Where the heavier nuclei go in LiH₅⁷⁺ as a piece of the square lattice

Sites 1–6 are fixed in the xy plane at (0,0), (0,1), (1,0), (1,1), (1,2) and (2,1), in units of 1.1. Arrangement I has Li on 1; II has Li on 2; III has Li on 4; IV has Li on 5. The other sites hold protons. An electron in ℝ³ has H = −½Δ − Σ Zᵢ/rᵢ in atomic units, Zᵢ being the 6 charges and rᵢ its distances to them. How do I, II, III and IV rank by the ground energy E, and by E + U with the nuclear repulsion U?

Bounds are rounded outwards (lower ones down, upper ones up). Differences and the percentage come from the printed bounds.

First, each one's point group, its repulsion, and the upper bound from an atomic orbital exp(−Zᵢrᵢ) on the best site:
I (C₂v): U = 10/1.1 + 7/√2.42 + 2/2.2 + 6/√6.05 is in [16.9391, 16.9392]. Site 1 feels the potential 2/1.1 + 1/1.56 + 2/2.46 ≈ 3.27, and gives E ≤ −7.76.
II (Cs): U = 10/1.1 + 9/√2.42 + 4/2.2 + 2/√6.05 is in [17.5076, 17.5077]. Site 2 feels the potential 2/1.1 + 2/1.56 + 1/2.2 ≈ 3.55, and gives E ≤ −8.04.
III (C₂v): U = 14/1.1 + 7/√2.42 + 2/2.2 + 2/√6.05 is in [18.9492, 18.9493]. Site 4 feels the potential 4/1.1 + 1/1.56 ≈ 4.28, and gives E ≤ −8.75.
IV (Cs): U = 8/1.1 + 9/√2.42 + 4/2.2 + 4/√6.05 is in [16.5025, 16.5026]. Site 5 feels the potential 1/1.1 + 2/1.56 + 1/2.2 + 1/2.46 ≈ 3.05, and gives E ≤ −7.54.

By Lieb's monotonicity theorem, E can't fall if none of the 15 distances shrinks. No matching of equal nuclei does that for any two of I, II, III and IV.

Write E = −k²/2. Relative to −½Δ + k²/2, each k/rᵢ has the eigenvalue 1/n on the nth shell of Sturmians (hydrogen orbitals with exponent k) about its site. Raising these to 1/(N+1) past shell N can only strengthen the attraction, and dropping them only weaken it, so finite matrices enclose E (Birman–Schwinger). The table has these enclosures, and how many of the 6 pairs they order.
N | I | II | III | IV | by E | by E+U | time
2 | [−11.0, −5.5] | [−11.0, −5.5] | [−11.1, −6.0] | [−11.0, −5.2] | 0 | 0 | 0.1 s
4 | [−8.65, −6.89] | [−8.74, −7.30] | [−9.16, −8.14] | [−8.46, −6.70] | 0 | 0 | 0.2 s
6 | [−8.15, −7.46] | [−8.35, −7.84] | [−8.92, −8.58] | [−7.94, −7.27] | 3 | 3 | 0.4 s
8 | [−8.01, −7.68] | [−8.25, −8.00] | [−8.85, −8.68] | [−7.80, −7.47] | 4 | 4 | 1.1 s
10 | [−7.95, −7.76] | [−8.21, −8.06] | [−8.818, −8.729] | [−7.74, −7.55] | 6 | 6 | 3.3 s

With the best bounds above, the differences in E are II − III in [0.54, 0.76], I − II in [0.11, 0.45] and IV − I in [0.02, 0.40]. So III < II < I < IV. The widest enclosure is 19% of the least difference between III and IV, 1.01. The differences in E + U are I − IV in [0.03, 0.42], II − I in [0.11, 0.46] and III − II in [0.68, 0.91]. So IV < I < II < III.